A strict-correlation bound on the ground state of three electrons hopping on 8 sites of a triangular lattice

A finite lattice model has three spin-½ electrons, at most two per site. Along two unit vectors at 60°, the sites are A (1,0), B (2,0), C (0,1), D (1,1), E (2,1), F (1,2), G (2,2), H (3,2):

   A B
  C D E
     F G H

The Coulomb pair energy 36/r is rounded to w = 36, 21, 18, 14, 10, 10 at squared distances r² = 1, 3, 4, 7, 12, 13. A pair on one site has w = 110. With n_i counting the particles on site i, the Hamiltonian is Ĥ = T + W, where W is the total repulsion and T hops with amplitude −t = −3 along the bonds AB, AC, AD, BD, BE, CD, DE, DF, EF, EG, FG, GH. E₀ is its lowest eigenvalue.

Bounds are rounded outwards (lower ones down, upper ones up). Gaps come from the printed numbers.

The pair energies are
    A   B   C   D   E   F   G   H
A 110  36  36  36  21  18  14  10
B     110  21  36  36  21  18  14
C         110  36  18  21  14  10
D             110  36  36  21  14
E                 110  36  36  21
F                     110  36  18
G                         110  36
H                             110

Upper bounds. Without hopping, the best configuration (list of occupied sites) is BCH, with repulsion 21 + 14 + 10 = 45, so E₀ ≤ 45. A trial vector from diagonalizing 224 states of least |S_z| gives E₀ ≤ 37.02, with ⟨n⟩ = A 0.38, B 0.29, C 0.57, D 0.13, E 0.27, F 0.33, G 0.07, H 0.96. Gaps are relative to the 7.98 that hopping gains.

Lower bounds. For any potential u, Ĥ = (T + Σ u_i n_i) + (W − Σ u_i n_i). The first part describes free fermions, and is at least the sum of its lowest filled levels, which are rounded down here. The second is classical, and is at least its minimum over the 112 configurations.
1. Take u = 0. The filled levels sum to −2·10.24 − 5.27 = −25.75. The classical minimum is 45, at BCH. So E₀ ≥ 19.25 (gap 223%).
2. Take the mean field of the trial occupations, Σ_{j≠i} w_ij ⟨n_j⟩ + 55⟨n_i⟩, rounded and shifted: u = (2, 1, 1, 11, 6, 0, 4, 5). The filled levels sum to −2·6.34 − 2.88 = −15.56. The classical minimum is 49 − 12 = 37, at CEH. So E₀ ≥ 21.44 (gap 195%).
3. Maximize over u, which is Kohn–Sham theory with the strictly correlated functional, and round: u = (4, 5, 2, 18, 9, 4, 8, 0). The filled levels sum to −2·3.12 − 1.35 = −7.59. The classical minimum is 60 − 22 = 38, at ADH (tied with AFH, BCG, BCH and CEH). So E₀ ≥ 30.41 (gap 83%).

Before u is rounded, mixtures of the free ground states and of the classical minima share one density, A 0.49, B 0.31, C 0.51, D 0.17, E 0.21, F 0.32, G 0.25, H 0.75 (uncertified; rounding makes them total 3.01). The determinant of the filled levels is itself a trial state, with energy at most 61.1, which is worse than not hopping at all. The gap of 6.61 has two sources: the trial vector lies 4.03 above step 3's sum of levels and 2.58 above its classical minimum. Eight of the vector's likeliest configurations are
configuration | repulsion W | Σu | W − Σu above its minimum | probability
BCH | 21 + 14 + 10 = 45 | 7 | 0 | 0.195
AFH | 18 + 10 + 18 = 46 | 8 | 0 | 0.179
CEH | 18 + 10 + 21 = 49 | 11 | 0 | 0.153
CFH | 21 + 10 + 18 = 49 | 6 | 5 | 0.106
AEH | 21 + 10 + 21 = 52 | 13 | 1 | 0.091
CDH | 36 + 10 + 14 = 60 | 20 | 2 | 0.045
ADH | 36 + 10 + 14 = 60 | 22 | 0 | 0.038
BFH | 21 + 14 + 18 = 53 | 9 | 6 | 0.024

Changing the hopping, with u optimized anew and each gap relative to that hopping's gain:
t | E₀ ≥, with u = 0 | E₀ ≥, best u | E₀ ≤ | gap
1 | 36.4 | 42.15 | 44.26 | 285%
2 | 27.8 | 36.85 | 41.38 | 125%
3 | 19.2 | 30.41 | 37.02 | 83%
8 | −23.7 | −5.78 | 7.24 | 34%
20 | −126.6 | −102.73 | −83.01 | 15%
80 | −641.3 | −614.15 | −588.08 | 4.1%